Certifying the spin gap of an open chain of 10 sites in the extended Hubbard model

The 10 sites have one orbital each, and the nine bonds are 1–2–…–10. The Hamiltonian is H = −t Σ hᵢⱼ + U Σ nᵢ↑nᵢ↓ + V Σ (nᵢ − 1)(nⱼ − 1), where hᵢⱼ = Σσ (c†ᵢσ cⱼσ + h.c.) hops along a bond. Here t = 1, U = 2 and V = 0.5 on the bonds, so energies are in units of t.

For eight electrons in this finite lattice model, E(S) is the lowest energy with total spin S. Which spin lies lowest, and by how much?

Bounds are rounded outwards (lower ones down, upper ones up). Gaps and percentages come from the rounded numbers.

The one-electron levels are ±1.9190, ±1.6825, ±1.3097, ±0.8308 and ±0.2846, so eight free electrons close a shell below a gap of 0.5462. Site by site, the frontier orbitals are (0.39, 0.32, −0.12, −0.42, −0.23, 0.23, 0.42, 0.12, −0.32, −0.39) at −0.8308 and (0.42, 0.12, −0.39, −0.23, 0.32, 0.32, −0.23, −0.39, 0.12, 0.42) at −0.2846. The table has the first four of the five possible spins.

S | multiplets | free electrons | E(S) ≤ (Lanczos vector)
0 | 13,860 | −11.48 | −9.462
1 | 20,790 | −10.94 | −9.043
2 | 8,250 | −9.34 | −7.802
3 | 1,155 | −6.83 | −5.906

The trial states suggest Δ = E(1) − E(0) ≈ 0.419, but a positive lower bound on Δ needs a lower bound on E(1) above −9.462. We minimize ⟨H⟩ over moments for which ⟨A†B⟩ is a positive semidefinite matrix, and verify the dual solution in interval arithmetic. The sector enters as ⟨A†Z⟩ = 0 for Z = Σnᵢ − 8 and the total Sᶻ − S and S⁺, which annihilate a multiplet's top state. Moments are averaged over the symmetry (1↔10, 2↔9, 3↔8, 4↔7, 5↔6). Rung 0 draws A and B from 1, cᵢσ, nᵢ, nᵢ↑nᵢ↓, cᵢ↑cᵢ↓ and the spins Sᵢ, and each later rung adds a family, all together with adjoints, spin-rotated images and i ↔ j.

rung | added | moments | seconds | E(0) ≥ | E(1) ≥ | Δ ≥ | Δ ≤
0 | – | 180 and 325 | 0.2 | −11.971 | −11.455 | −1.993 | 2.928
1 | nᵢ↓cᵢ↑ on the 10 sites | 250 and 465 | 0.3 | −10.659 | −10.241 | −0.779 | 1.616
2 | c†ᵢσ cⱼσ′ and cᵢσ cⱼσ′ on the 9 bonds | 502 and 1129 | 2.5 | −9.802 | −9.371 | 0.091 | 0.759
3 | Sᶻᵢcⱼ↑ + S⁻ᵢcⱼ↓ on the 9 bonds | 706 and 1537 | 3.3 | −9.716 | −9.302 | 0.160 | 0.673
4 | nᵢcⱼ↑ on the 9 bonds | 1026 and 2185 | 7.5 | −9.620 | −9.193 | 0.269 | 0.577
5 | c†ⱼ↓cᵢ↑cᵢ↓ on the 9 bonds | 1458 and 3049 | 16 | −9.561 | −9.142 | 0.320 | 0.518

Rung 2 is the first to prove Δ > 0, and the last bracket is 47% as wide as the expected gap. For the other spins, rung 1 without the condition on S⁺ gives E(S) ≥ −8.953 for all S ≥ 2. So the ground state is a singlet, and these bounds put every other spin at least 0.320 higher. The differences of each rung's two lower bounds, 0.418, 0.431, 0.414, 0.427 and 0.419 from rung 1 on, are only estimates. At rung 4, a rotation-invariant mixture with only ⟨S²⟩ ≥ 2 has 1026 moments and gives E(1) ≥ −9.558, a loss of 0.365. Keeping Sᶻ = 1 but dropping the condition on S⁺ gives −9.193, with no loss at these digits.

Some uncertified moments at rung 5, beside the symmetry-averaged trial states', are:

moment | S = 0, optimum | S = 0, trial | S = 1, optimum | S = 1, trial
⟨Sᶻ₁⟩ | 0.000 | 0.000 | 0.195 | 0.203
⟨Sᶻ₂⟩ | 0.000 | 0.000 | 0.039 | 0.029
⟨Sᶻ₃⟩ | 0.000 | 0.000 | 0.074 | 0.074
⟨Sᶻ₄⟩ | 0.000 | 0.000 | 0.118 | 0.126
⟨Sᶻ₅⟩ | 0.000 | 0.000 | 0.074 | 0.068
⟨h₁₂⟩ | 1.436 | 1.473 | 1.278 | 1.304
⟨h₂₃⟩ | 1.151 | 1.140 | 1.156 | 1.155
⟨h₃₄⟩ | 1.115 | 1.107 | 1.165 | 1.183
⟨h₄₅⟩ | 1.294 | 1.343 | 1.026 | 0.986
⟨h₅₆⟩ | 1.052 | 0.993 | 1.281 | 1.341
electrons per orbital at −1.3097 | 1.933 | 1.948 | 1.895 | 1.945
electrons per orbital at −0.8308 | 1.788 | 1.916 | 1.039 | 1.003
electrons per orbital at −0.2846 | 0.189 | 0.076 | 0.921 | 0.983
electrons per orbital at 0.2846 | 0.067 | 0.040 | 0.120 | 0.051

For other values of V the first rungs give these lower bounds on Δ.

V | E(0) ≤ | E(1) ≤ | difference | rung 1 | rung 2 | rung 3 | rung 4
0 | −8.871 | −8.509 | 0.362 | −0.133 | 0.066 | 0.185 | 0.229
0.25 | −9.144 | −8.758 | 0.386 | −0.445 | 0.077 | 0.175 | 0.251
1 | −10.272 | −9.751 | 0.521 | −1.565 | 0.164 | 0.181 | 0.316
2 | −13.084 | −11.975 | 1.109 | −3.370 | 0.218 | 0.225 | 0.544